Contact wells on a network of wires

(a) A network has the vertices A, B, C, wires of lengths AB = 1 and BC = 2, and one infinite lead at B and one infinite lead at C. A continuous ψ on it has the energy ∫ψ′² − Σgᵢψ(i)², with g = (1/2, 1/2, 1/2) at the vertices. Enclose the lowest energy E₀.
(b) As in (a), with g = (1, 1/2, 1/2).
(c) As in (a), with g = (2, 1/2, 1/2).

Bounds are rounded outwards (lower ones down, upper ones up). Gaps and percentages come from the rounded numbers as printed.

(a) At fixed values v on the wells, the least ∫(ψ′² + κ²ψ²) is κv·Mv. A stretch of length L adds coth κL to M's diagonal at both ends and −1/sinh κL between them, and a half-line adds 1. So E₀ ≥ −κ² exactly when κM − diag g ≥ 0, and as no off-diagonal entry is positive it is enough that κ(Mv)ᵢ ≥ gᵢvᵢ for one positive v. Rational e^κ makes M rational.

κ = ln 3 gives (coth, 1/sinh) = (5/4, 3/4) for L = 1 and (41/40, 9/40) for L = 2. With v = (1, 1, 1),
  (1/2) ln 3 ≥ 1/2, as (Mv)₁ = 5/4 − 3/4 = 1/2
  (23/10) ln 3 ≥ 1/2, as (Mv)₂ = −3/4 + 131/40 − 9/40 = 23/10
  (9/5) ln 3 ≥ 1/2, as (Mv)₃ = −9/40 + 81/40 = 9/5
so E₀ ≥ −ln²3 > −1.207.

κ = ln(7/4) gives (coth, 1/sinh) = (65/33, 56/33) for L = 1 and (2657/2145, 1568/2145) for L = 2. With v = (8, 5, 3),
  (80/11) ln(7/4) ≥ 4, as (Mv)₁ = 520/33 − 280/33 = 80/11
  (11311/2145) ln(7/4) ≥ 5/2, as (Mv)₂ = −448/33 + 3009/143 − 1568/715 = 11311/2145
  (6566/2145) ln(7/4) ≥ 3/2, as (Mv)₃ = −1568/429 + 4802/715 = 6566/2145
so E₀ ≥ −ln²(7/4) > −0.314.

κ = ln(5/3) gives (coth, 1/sinh) = (17/8, 15/8) for L = 1 and (353/272, 225/272) for L = 2. Then v = (3, 2, 1) has Mv = (21/8, 651/272, 175/272), and κv·Mv = (63/8 + 651/136 + 175/272) ln(5/3) < 9/2 + 2 + 1/2 = Σgv². So E₀ ≤ −ln²(5/3) < −0.260.

So −0.314 ≤ E₀ ≤ −0.260, a gap of 19% of |E₀|. Numerically (uncertified) E₀ ≈ −0.2785. On the same scale the lower bounds −1.207 and −0.314 miss it by 333% and 13%, and the upper by 6.6%.

(b) κ = ln 5 gives (coth, 1/sinh) = (13/12, 5/12) for L = 1 and (313/312, 25/312) for L = 2. With v = (1, 1, 1),
  (2/3) ln 5 ≥ 1, as (Mv)₁ = 13/12 − 5/12 = 2/3
  (101/39) ln 5 ≥ 1/2, as (Mv)₂ = −5/12 + 321/104 − 25/312 = 101/39
  (25/13) ln 5 ≥ 1/2, as (Mv)₃ = −25/312 + 625/312 = 25/13
so E₀ ≥ −ln²5 > −2.591.

κ = ln(8/3) gives (coth, 1/sinh) = (73/55, 48/55) for L = 1 and (4177/4015, 1152/4015) for L = 2. With v = (9, 3, 1),
  (513/55) ln(8/3) ≥ 9, as (Mv)₁ = 657/55 − 144/55 = 513/55
  (1575/803) ln(8/3) ≥ 3/2, as (Mv)₂ = −432/55 + 40563/4015 − 1152/4015 = 1575/803
  (4736/4015) ln(8/3) ≥ 1/2, as (Mv)₃ = −3456/4015 + 8192/4015 = 4736/4015
so E₀ ≥ −ln²(8/3) > −0.963.

κ = ln(5/2) gives (coth, 1/sinh) = (29/21, 20/21) for L = 1 and (641/609, 200/609) for L = 2. Then v = (3, 1, 0) has Mv = (67/21, 117/203, −200/609), and κv·Mv = (67/7 + 117/203) ln(5/2) < 9 + 1/2 = Σgv². So E₀ ≤ −ln²(5/2) < −0.839.

So −0.963 ≤ E₀ ≤ −0.839, a gap of 14% of |E₀|. Numerically (uncertified) E₀ ≈ −0.8941. On the same scale the lower bounds −2.591 and −0.963 miss it by 190% and 7.7%, and the upper by 6.2%.

(c) κ = ln 12 gives (coth, 1/sinh) = (145/143, 24/143) for L = 1 and (20737/20735, 288/20735) for L = 2. With v = (1, 1, 1),
  (11/13) ln 12 ≥ 2, as (Mv)₁ = 145/143 − 24/143 = 11/13
  (5339/1885) ln 12 ≥ 1/2, as (Mv)₂ = −24/143 + 62497/20735 − 288/20735 = 5339/1885
  (288/145) ln 12 ≥ 1/2, as (Mv)₃ = −288/20735 + 41472/20735 = 288/145
so E₀ ≥ −ln²12 > −6.18.

κ = ln 8 gives (coth, 1/sinh) = (65/63, 16/63) for L = 1 and (4097/4095, 128/4095) for L = 2. With v = (4, 1, 1),
  (244/63) ln 8 ≥ 8, as (Mv)₁ = 260/63 − 16/63 = 244/63
  (8129/4095) ln 8 ≥ 1/2, as (Mv)₂ = −64/63 + 4139/1365 − 128/4095 = 8129/4095
  (128/65) ln 8 ≥ 1/2, as (Mv)₃ = −128/4095 + 8192/4095 = 128/65
so E₀ ≥ −ln²8 > −4.33.

κ = ln 7 gives (coth, 1/sinh) = (25/24, 7/24) for L = 1 and (1201/1200, 49/1200) for L = 2. Then v = (6, 1, 0) has Mv = (143/24, 517/400, −49/1200), and κv·Mv = (143/4 + 517/400) ln 7 < 72 + 1/2 = Σgv². So E₀ ≤ −ln²7 < −3.78.

So −4.33 ≤ E₀ ≤ −3.78, a gap of 14% of |E₀|. Numerically (uncertified) E₀ ≈ −3.918. On the same scale the lower bounds −6.18 and −4.33 miss it by 58% and 11%, and the upper by 3.5%.